He⁺ in a hard sphere with a magnetic field

In atomic units and without spin, H = ½(p + A)² − 2/r, with A = 0.45(−y, x, 0), in the continuum ball r < 3, with ψ = 0 at its wall. Enclose E, the lowest level with L_z = 0 and even parity in z. Levels are counted within that sector.

Bounds are rounded outwards (lower ones and floors down, upper ones up). Gaps come from the printed numbers.

Split off U = 0.10125(x² + y²), which is at least 0 in the ball. The rest, including 0.45L_z, separates, and local energies bound its first levels:
level | orbital | at least
1 | 1s | −1.998
2 | 2s | 0.050
3 | 3d | 0.721

Try f = (3 − r)Y(0, 0), where Y(ℓ, m) are normalized spherical harmonics with Condon–Shortley signs.
  (x² + y²)Y(0, 0) = r²[(2/3)Y(0, 0) − (2√5/15)Y(2, 0)], and ⟨r²⟩ = 18/7.
With ⟨½p²⟩ = 5/9 and ⟨1/r⟩ = 5/6, ⟨H⟩ ≈ 5/9 − 5/3 + 0.17357, so E ≤ −0.937, and the variance is 1.564. Temple's bound E ≥ ⟨H⟩ − variance/(ρ − ⟨H⟩) needs a floor ρ under level 2 but above ⟨H⟩, and 0.050 is one.

With ρ = 0.050 as the floor for level 2, the single function f gives E ≥ −0.9375 − 1.564/0.9875 ≥ −2.6. Two orthogonal functions, each normalized, do better:
function | row of H | row of H² | coefficient
(3 − r)Y(0, 0) | −0.94, 1.00 | 2.44, −1.70 | 5
(3 − r)(r − 3/2)Y(0, 0) | 1.00, 0.20 | −1.70, 5.36 | −1
That mixture has ⟨H⟩ ≈ −33.3/26 ≈ −1.28, ⟨H²⟩ ≈ 83.36/26 ≈ 3.21 and variance 1.57, so −2.5 ≤ E ≤ −1.2.

Lehmann's lower bound is Temple's for the best mixture. Here it and Ritz's upper bound use polynomials in r, x, y and z that vanish at the wall, and Δ ≈ 2.20 is the distance to level 2.
degree | functions | Lehmann from 0.050 | Ritz | gap/Δ | seconds, given the matrices
1 | 1 | −2.6 | −0.9 | 0.77 | 0.003
2 | 2 | −2.44 | −1.51 | 0.42 | 0.002
3 | 4 | −2.43 | −1.83 | 0.27 | 0.003
4 | 6 | −2.19 | −1.93 | 0.12 | 0.004
5 | 9 | −1.979 | −1.948 | 0.014 | 0.003
7 | 16 | −1.95025 | −1.95010 | 6.8e-5 | 0.003
9 | 25 | −1.95010994 | −1.95010966 | 1.3e-7 | 0.003

The best function has ⟨x² + y²⟩ ≈ 0.449 (f has 1.71), and its largest weights are 0.99989 on Y(0, 0) and 1.1e-4 on Y(2, 0) (uncertified).

Scaling the applied field:
factor | steps in s | level 2's floor before | after | lower | upper
0.1 | 0 | 0.050 | 0.050 | −1.99663 | −1.99662
0.3 | 0 | 0.050 | 0.050 | −1.99274 | −1.99273
0.7 | 0 | 0.050 | 0.050 | −1.97367 | −1.97366
1 | 0 | 0.050 | 0.050 | −1.95011 | −1.95010
1.3 | 1 | 0.050 | 0.359 | −1.91943 | −1.91941